Combining N-representability conditions on a budget: 10 electrons in 7 orbitals of the molecule C=C=CSO with its C3–S bond stretched to 4.35 Å

The molecule C₃H₄OS (SMILES C=C=CSO, with its heavy atoms numbered from the left), with its C3–S bond stretched from 1.77 to 4.35 Å. Bond lengths in Å: C2–C3 1.29; S–O 1.65. We keep 10 electrons in 7 delocalized RHF/6-31G* orbitals, named by their main parts, and freeze the other 36. Filled in the mean field: 1 = σ(S–O) + s(S), 2 = σ(S–O) − s(S), 3 = p(O), 4 = p(S), 5 = σ(C3–S). Empty: 6 = σ*(C2–C3–S), 7 = σ*(S–O).

H = Σ h_pq E_pq + ½ Σ (pq|rs)(E_pq E_rs − δ_qr E_ps), where E_pq = a_p†a_q + b_p†b_q, and a and b annihilate up and down electrons. Our bounds are for this finite model, defined by these rounded integrals, with h_pq = h_qp, (pq|rs) = (qp|rs) = (rs|pq) and all others zero. Repulsion integrals under 10 were replaced by their mean field. All energies are in millihartree.
h11 = −4752, h22 = −4023, h33 = −3951, h44 = −3545, h55 = −2581, h66 = −1981, h77 = −3693, h12 = −306, h17 = −40, h27 = 307, h35 = −84, h36 = 3, h56 = 844
(11|11) = 612, (11|22) = 467, (11|33) = 506, (11|44) = 419, (11|55) = 283, (11|66) = 218, (11|77) = 534, (22|22) = 487, (22|33) = 382, (22|44) = 428, (22|55) = 285, (22|66) = 219, (22|77) = 455, (33|33) = 648, (33|44) = 297, (33|55) = 250, (33|66) = 193, (33|77) = 468, (44|44) = 476, (44|55) = 273, (44|66) = 213, (44|77) = 397, (55|55) = 269, (55|66) = 279, (55|77) = 274, (66|66) = 370, (66|77) = 212, (77|77) = 507
(12|12) = 126, (13|13) = 46, (14|14) = 54, (15|15) = 21, (16|16) = 14, (17|17) = 106, (23|23) = 21, (24|24) = 61, (25|25) = 33, (26|26) = 19, (27|27) = 102, (35|35) = 47, (36|36) = 26, (37|37) = 21, (45|45) = 13, (47|47) = 24, (56|56) = 128, (57|57) = 12
(11|12) = 105, (11|27) = −86, (11|35) = 24, (11|36) = −10, (11|56) = −126, (22|17) = −15, (22|27) = 10, (22|36) = 10, (22|56) = −123, (33|12) = 145, (33|17) = −80, (33|27) = −134, (33|35) = 106, (33|36) = −72, (33|56) = −103, (44|12) = −53, (44|17) = 58, (44|27) = 26, (44|35) = −34, (44|36) = 30, (44|56) = −114, (55|12) = −16, (55|17) = 16, (55|35) = −14, (55|36) = 10, (66|12) = −12, (66|17) = 12, (66|35) = −13, (66|56) = 83, (77|12) = 67, (77|17) = −14, (77|27) = −57, (77|35) = 24, (77|36) = −12, (77|56) = −118
(12|17) = −57, (12|27) = −97, (12|35) = 55, (12|36) = −40, (13|15) = −11, (13|16) = 10, (13|23) = 19, (13|25) = 21, (13|26) = −15, (13|37) = −10, (13|57) = −16, (13|67) = 14, (14|24) = −47, (14|47) = 24, (15|16) = −17, (15|23) = 11, (15|25) = −21, (15|26) = 16, (15|37) = −12, (16|25) = 17, (16|26) = −13, (16|37) = 10, (17|27) = 44, (17|35) = −46, (17|36) = 36, (17|56) = −11, (23|37) = −15, (25|26) = −25, (27|35) = −46, (27|36) = 33, (35|36) = −35, (45|46) = −10, (57|67) = −10

What is the best lower bound on the energy E of the lowest singlet that we can find, if the conditions that we add to P, Q and G may cost 1200 in all? The variational 2-RDM (two-electron reduced density matrix) lower bound, or bootstrap, is a semidefinite program. Its unknowns are the one- and two-body moments (expectation values), and it minimizes ⟨H⟩ under conditions that the true state meets. The moments that it finds, the minimizer, need not be those of any state. They can be taken real, and averaged over spin rotations and the changes of orbitals' signs that leave H unchanged. We start with the sum rules ⟨N⟩ = 10, ⟨E_pq N⟩ = 10⟨E_pq⟩ and ⟨S²⟩ = 0, and with ⟨O†O⟩ ≥ 0 for every O that removes two electrons (the P condition), adds two (Q) or moves one (G).

For orbital 1, say, n1 = E11, m1 = 2 − n1, S1 is its spin, and z1, s1 and d1 project on zero, single and double occupation. A configuration lists the number of electrons in each orbital. The upper bound comes from a trial state, here the lowest singlet eigenvector, at −21759.955. Its main configurations, with their weights rounded down, are 2222200 88.4%, 2222020 8.4%, 2222110 1.3%, 2022202 0.49%, 2112211 0.34%, 0222202 0.20%. Numbers are computed in floating point unless they are called proved. Proved bounds are rounded outwards. Unproved energies and gains can be off by 1 in their last digit, as we round them so that they add up. Working uses the printed numbers, an expectation value given without working uses the unrounded moments, and a 0 may be a small number rounded.

P, Q and G give −21761.553, which leaves a gap of 1.598. We show a few of the moments, rounded, in units of 10⁻⁵. We mostly pick ones that differ a lot from the trial state's, or that a test below depends on.
moment | meaning | trial state | minimizer
z4 | p(S) empty | 65 | 94
m3n6 | holes in p(O) times electrons in σ*(C2–C3–S) | 765 | 1192
n6n7 | electrons in σ*(C2–C3–S) times electrons in σ*(S–O) | 1090 | 2082
S4·S6 | spin correlation of p(S) and σ*(C2–C3–S) | 0 | −28
S5·S6 | spin correlation of σ(C3–S) and σ*(C2–C3–S) | −1043 | −1098
S5·S7 | spin correlation of σ(C3–S) and σ*(S–O) | −5 | 86
E65 | an electron from σ(C3–S) to σ*(C2–C3–S) | 10647 | 10624
Against the trial state, the minimizer changes the terms of H that move no electrons by +2.68. Among the others, it saves most on moving an electron from σ(C3–S) to σ*(C2–C3–S) (−0.76), then two electrons from orbital 2 and p(O) to σ*(C2–C3–S) and σ*(S–O) (−0.60), then a pair from orbital 1 to σ*(S–O) (−0.54).

Erdahl's T1 condition is ⟨O†O + OO†⟩ ≥ 0 for any sum O of products of three annihilators. The three-body terms cancel. T2 is like T1, but for products of a creator followed by two annihilators. The negative eigenvalues of the whole T1 matrix, over spin orbitals, add up to −1710 in those units, with most weight on products of the orbitals 566 (14%), 277 (10%), 377 (10%) and 567 (10%). Those of T2 add up to −21087, led by 7†56 (4%), 6†27 (3%), 5†56 (3%) and 2†56 (3%).

To find the numbered tests, we scan thousands of simple inequalities at the minimizer, and pick a few that it breaks, favouring short ones with a large estimated gain.

(1) W = 2 S4·S6 + S3·S4 vanishes unless p(S) has an unpaired electron. If only orbital 6 has one too, W ≥ −3/2, and if only 3 has, W ≥ −¾. If both have, W is ¾ in the quartet and −¾ ± ½√3 in the doublets. So, rounding down, W ≥ −(13/8) s4.
⟨(13/8) s4 + 2 S4·S6 + S3·S4⟩ = (13/8)(4) + 2(−28) + 7 = −42.5, which is impossible. The trial state gives 0.

(2) An odd number of electrons in p(O) and σ*(C2–C3–S) leaves a net spin. With Y = m3 − n6 + 1 and T = S3 + 2 S5 + S6, Y + 2Tz is odd, so its square is at least 1, and averaging over rotations gives 3Y² + 4T² ≥ 3.
⟨Y²⟩ = ⟨1 + 3 m3 − n6 + 2 z3 + 2 d6 − 2 m3n6⟩ = 100000 + 3(892) − 19528 + 2(57) + 2(8694) − 2(1192) = 98266
⟨T²⟩ = ⟨¾ s3 + 3 s5 + ¾ s6 + 4 S3·S5 + 2 S3·S6 + 4 S5·S6⟩ = ¾(778) + 3(1477) + ¾(2140) + 4(−96) + 2(−392) + 4(−1098) = 1059.5
⟨3Y² + 4T² − 3⟩ = 3(98266) + 4(1059.5) − 300000 = −964, which is impossible. The trial state gives 772.

(3) The spin of p(S) can't pair fully with p(O) and σ*(C2–C3–S) at once. They have spin j ≤ 1, and its product with a spin ½ is at least −(j + 1)/2. So S4·(S3 + S6) ≥ −s4.
⟨s4 + S3·S4 + S4·S6⟩ = 4 + 7 + (−28) = −17, which is impossible. The trial state gives 0.

(4) The spin of σ*(C2–C3–S) can couple to p(S) only while that holds one electron, and S4·S6 is −¾ in a singlet and ¼ in a triplet. So S4·S6 ≥ −¾ s4.
⟨¾ s4 + S4·S6⟩ = ¾(4) + (−28) = −25, which is impossible. The trial state gives 0.

T2′ extends T2 by letting each of its two squares add its own single annihilators, on any of the same orbitals, to O. Braces limit O to some orbitals. Three sets in braces give the orbitals for each of O's three factors. Doublet or quartet limits O to that spin. We can ask that a few orbitals have a positive reduced density matrix, with only the electron numbers and spins that the other orbitals can complete. Its higher moments are new unknowns, shared with any other condition on those orbitals.
A condition's cost is its number of Lagrange multipliers: one for an equation or inequality, and r(r + 1)/2 for each spin block with r rows, which makes 3724 for P, Q and G. Its least eigenvalue is that of its matrix at the current minimizer, in the moments' units, with a row for each distinct product of operators. Its gain is the rise in the bound when we add it and solve again. A density matrix has a row for each allowed state. Higher moments are chosen to make the least eigenvalue as large as possible, even where kept conditions share them.
These are the candidates, each tried on its own. Some come from the tests. The others are of types drawn at random, with any orbitals picked from many choices for a large estimated gain, at this minimizer or at the one with another candidate added.
condition | cost | least eigenvalue | gain
(a) density matrix of {4,6} | 15 | −4.3 | 0.008
(b) density matrix of {3,5,6} | 91 | −12 | 0.208
(c) (3) for every choice of orbitals | 105 | – | 0.009
(d) T2 on {3,5,6}†{3,6}{5,6} | 276 | −101 | 0.176
(e) quartet T2 on {1,2,5,6} | 300 | −100 | 0.195
(f) T2 on {3,5,6} | 423 | −101 | 0.177
(g) T1 on {2,5,6}{2,5,6}{1,3,5,6,7} | 685 | −56 | 0.114
(h) T2′ on {1,2,7}†{5,6}{3,5,6} | 711 | −148 | 0.144

Do the gains add? We try some pairs.
conditions | cost | sum of their gains | gain together
(a) and (e) | 315 | 0.203 | 0.200
(a) and (f) | 438 | 0.185 | 0.178
(b) and (d) | 367 | 0.384 | 0.208
(b) and (e) | 391 | 0.403 | 0.258
(c) and (d) | 381 | 0.185 | 0.184
(c) and (e) | 405 | 0.204 | 0.205
(d) and (e) | 576 | 0.371 | 0.228
(d) and (g) | 961 | 0.290 | 0.222
(e) and (f) | 723 | 0.372 | 0.229
(f) and (g) | 1108 | 0.291 | 0.222
(f) and (h) | 1134 | 0.321 | 0.296
(g) and (h) | 1396 | 0.258 | 0.229
Of these pairs, (b) and (d) overlap most, by 0.176. No pair gains much more than its parts.

These are all the combinations that fit the budget and leave no room for another candidate.
conditions | cost | sum of their gains | gain together
(a), (b), (c), (d) and (e) | 787 | 0.596 | 0.264
(a), (b), (c), (d) and (f) | 910 | 0.578 | 0.216
(a), (b), (c), (d) and (g) | 1172 | 0.515 | 0.253
(a), (b), (c), (d) and (h) | 1198 | 0.545 | 0.340
(a), (b), (c), (e) and (f) | 934 | 0.597 | 0.264
(a), (b), (c), (e) and (g) | 1196 | 0.534 | 0.289
(a), (b), (d), (e) and (f) | 1105 | 0.764 | 0.260
(a), (b), (e) and (h) | 1117 | 0.555 | 0.382
(a), (c), (d), (e) and (f) | 1119 | 0.565 | 0.237
(a), (c), (e) and (h) | 1131 | 0.356 | 0.328
(a), (f) and (g) | 1123 | 0.299 | 0.224
(a), (f) and (h) | 1149 | 0.329 | 0.318
(b), (c), (d), (e) and (f) | 1195 | 0.765 | 0.264
(b), (f) and (g) | 1199 | 0.499 | 0.245
We keep (a), (b), (e) and (h). Adding up the separate gains would have chosen (b), (c), (d), (e) and (f), and lost 0.118.

The gap is now 1.216. What is still wrong with the minimizer?
moment | meaning | trial state | minimizer
z4 | p(S) empty | 65 | 91
m4n6 | holes in p(S) times electrons in σ*(C2–C3–S) | 34 | 324
n6n7 | electrons in σ*(C2–C3–S) times electrons in σ*(S–O) | 1090 | 1767
S4·S5 | spin correlation of p(S) and σ(C3–S) | 0 | −14
E65 | an electron from σ(C3–S) to σ*(C2–C3–S) | 10647 | 10646
Against the trial state, the minimizer changes the terms of H that move no electrons by +2.17. Among the others, it saves most on moving an electron from σ(C3–S) to σ*(C2–C3–S) (−0.55), then two electrons from orbital 2 and p(O) to σ*(C2–C3–S) and σ*(S–O) (−0.51), then a pair from orbital 1 to σ*(S–O) (−0.43).

The negative eigenvalues of T1 add up to −781, led by 377 (20%), 566 (15%), 277 (14%) and 177 (12%). Those of T2 add up to −10193, led by 7†56 (3%), 1†23 (2%), 1†27 (2%) and 5†46 (2%).

(5) W = 2 S4·S5 + S4·S6 vanishes unless p(S) has an unpaired electron. If only orbital 5 has one too, W ≥ −3/2, and if only 6 has, W ≥ −¾. If both have, W is ¾ in the quartet and −¾ ± ½√3 in the doublets. So, rounding down, W ≥ −(13/8) s4.
⟨(13/8) s4 + 2 S4·S5 + S4·S6⟩ = (13/8)(2) + 2(−14) + (−2) = −26.75, which is impossible. The trial state gives 0.

(6) This tests the spins and occupations of p(O) and p(S) with the T2′ operators u = a4E43 and v = m4a3, writing (u,v) for ⟨u†v + vu†⟩.
(u,u) = ⟨m4 − z4 − 2 S3·S4⟩ = 184 − 91 − 2(9) = 75
(v,v) = ⟨m4 + 2 z4⟩ = 184 + 2(91) = 366
(u,v) = ⟨½ m4 + z4⟩ = ½(184) + 91 = 183
For O = 2u − v, (O,O) = 4(75) + 366 − 4(183) = −66, which is impossible. The trial state gives 0.

Leaving out each addition in turn would lose 0.012, 0.062, 0.046 and 0.122. For comparison, P, Q and G would leave 1.038 with all of T1 at a cost of 6958, or 0.040 with all of T2′ at a cost of 74781.

For the conditions that we kept, the Lagrange multipliers write H as a constant plus terms with nonnegative expectation values (a sum-of-squares certificate, too long to print). Rounding them and the trial state, checking in exact arithmetic and rounding the result outwards proves −21761.172 ≤ E ≤ −21759.955.
Evaluating the certificate in the trial state shows where the remaining gap is, rounded so as to add up: 0.082 in P, 0.338 in Q, 0.537 in G, 0.050 in the density matrix of {3,5,6}, 0.050 in quartet T2 on {1,2,5,6} and 0.159 in T2′ on {1,2,7}†{5,6}{3,5,6}. The other condition has under 0.001.